O(3) quantum rotors on the checkerboard lattice

Each site of the infinite checkerboard lattice (a square lattice with both diagonals in every second square) has a unit vector n with 3 components, whose squared angular momentum L² has levels l(l + 1). A site has 4 square bonds and 2 diagonal bonds.
H = ½ Σ L_i² − 0.2 Σ_square n_i·n_j − 0.05 Σ_diagonal n_i·n_j.
Bound the ground-state energy per site, e.

Bounds are rounded outwards (lower ones down, upper ones up). Gaps come from the printed bounds.

Write the coupling as −0.45n·γn, where the matrix γ has 2/9 on square bonds and 1/18 on diagonal bonds. Then −1 ≤ γ ≤ 1, and dropping L² gives e ≥ −0.45. Next give each bond the share |γ_ij| of its ends' kinetic energy. Its ground state is rotation invariant, and there it is |γ_ij| times the pendulum L² − 0.9 cos θ, with cos θ = n_i·n_j, which is tridiagonal on the zonal harmonics C_l, since cos θ C_l = ((l + 1)C_(l+1) + l C_(l−1))/(2l + 1). Its off-diagonal entries are negative, so putting any positive numbers in place of the C_l bounds it by the least ratio of a row's value to its C_l. Successive ratios C_l/C_(l−1) = 0.144, 0.0645, 1, 1, … give at least −0.1299. The shares add up to ½ per site, so e ≥ −0.0650.

Completing a square gives L_i² ≥ div F_i − F_i² for any tangent field F_i. For a matrix B = b(γ), let F_i be the part of (Bn)_i tangent to the sphere, and s = n_i·(Bn)_i. Then L_i² ≥ 2(B_ii − s) + s² − (Bn)_i², and s² − 2s ≥ −1. What is left of H is a quadratic form in unit vectors, which its extreme eigenvalue bounds, so
e ≥ tr b − 1/2 − ½ max(b² + 0.9γ),
with the trace taken per site and the maximum over −1 ≤ γ ≤ 1. Closed walks, with steps u = 2/9 and v = 1/18, give tr γ² = 4u² + 2v² = 11/54, tr γ³ = 12u²v = 8/243, tr γ⁴ = 36u⁴ + 40u²v² + 6v⁴ ≈ 0.0939, tr γ⁵ = 240u⁴v + 100u²v³ ≈ 0.0334 and tr γ⁶ = 400u⁶ + 1140u⁴v² + 264u²v⁴ + 20v⁶ ≈ 0.0569, while tr γ = 0.
b = 1.139 − 0.395γ has tr b = 1.139 and b² + 0.9γ = 1.297321 + 0.00019γ + 0.156025γ² ≤ 1.4536, so e ≥ −0.0878.
b = 1.104 − 0.424γ − 0.112γ² has tr b ≈ 1.08119 and b² + 0.9γ = 1.218816 − 0.036192γ − 0.06752γ² + 0.094976γ³ + 0.012544γ⁴ ≤ 1.2227, so e ≥ −0.0302.
b = 1.09 − 0.415γ − 0.099γ² − 0.039γ³ has tr b ≈ 1.06855 and b² + 0.9γ = 1.1881 − 0.0047γ − 0.043595γ² − 0.00285γ³ + 0.042171γ⁴ + 0.007722γ⁵ + 0.001521γ⁶ ≤ 1.1884, so e ≥ −0.0257.
The spherical model's b = √(1.148 − 0.9γ) has tr b ≥ 1.05127 by Gauss quadrature, so e ≥ −0.0228.

From above, independent rotors with |ψ|² = exp(κ cos θ) have ⟨cos θ⟩ = m(κ) = coth κ − 1/κ and energy ¼κm − 0.45m². No κ that was tried goes below 0. Let h = 0.9γn. The Jastrow state |ψ|² = exp(½β Σ n·h) has, by parts, the energy (¼β − ½)⟨n·h⟩. Take β = 0.94. Given the neighbours, n·h has the mean |h|m(β|h|). As m(x)/x falls, |h| ≤ 0.9, and ⟨h²⟩ ≥ 0.165 by Griffiths' inequality, ⟨n·h⟩ ≥ (11/60)m(0.846) ≥ 0.04939, and e ≤ −0.0130. If |ψ|² is the distribution of the directions of correlated Gaussian vectors, the bound is only −0.0104.

The table collects the lower bounds, by the degree of b. Gaps to −0.0130 are relative to the best trial state's |e|, 0.0130.
method | e ≥ | gap | seconds
single bonds | −0.0650 | 400% | –
degree 1 | −0.0878 | 575% | 0.005
degree 2 | −0.0302 | 132% | 0.007
degree 3 | −0.0257 | 98% | 0.01
degree 5 | −0.0231 | 78% | 0.01
degree 8 | −0.0228 | 75% | 0.03
square root | −0.0228 | 75% | 0.2
So −0.0228 ≤ e ≤ −0.0130. Second-order perturbation theory gives −(2 × 0.04 + 0.0025)/6 ≈ −0.0138, which isn't excluded. Spin waves give −0.45 + 0.914 ≈ 0.46, above a trial state.

With N components, the coupling scaled as N(N − 1), and the better lower bound's gap relative to the size of the upper bound:
N | factor | e ≥ (bonds) | e ≥ (square root) | e ≤ | state | gap
2 | 1/3 | −0.0218 | −0.0106 | −0.0043 | Jastrow | 147%
5 | 10/3 | −0.2131 | −0.0619 | −0.0432 | Jastrow | 43%
9 | 12 | −0.762 | −0.199 | −0.156 | Gaussian | 28%
16 | 40 | −2.543 | −0.626 | −0.546 | Gaussian | 15%
32 | 496/3 | −10.420 | −2.495 | −2.334 | Gaussian | 6.9%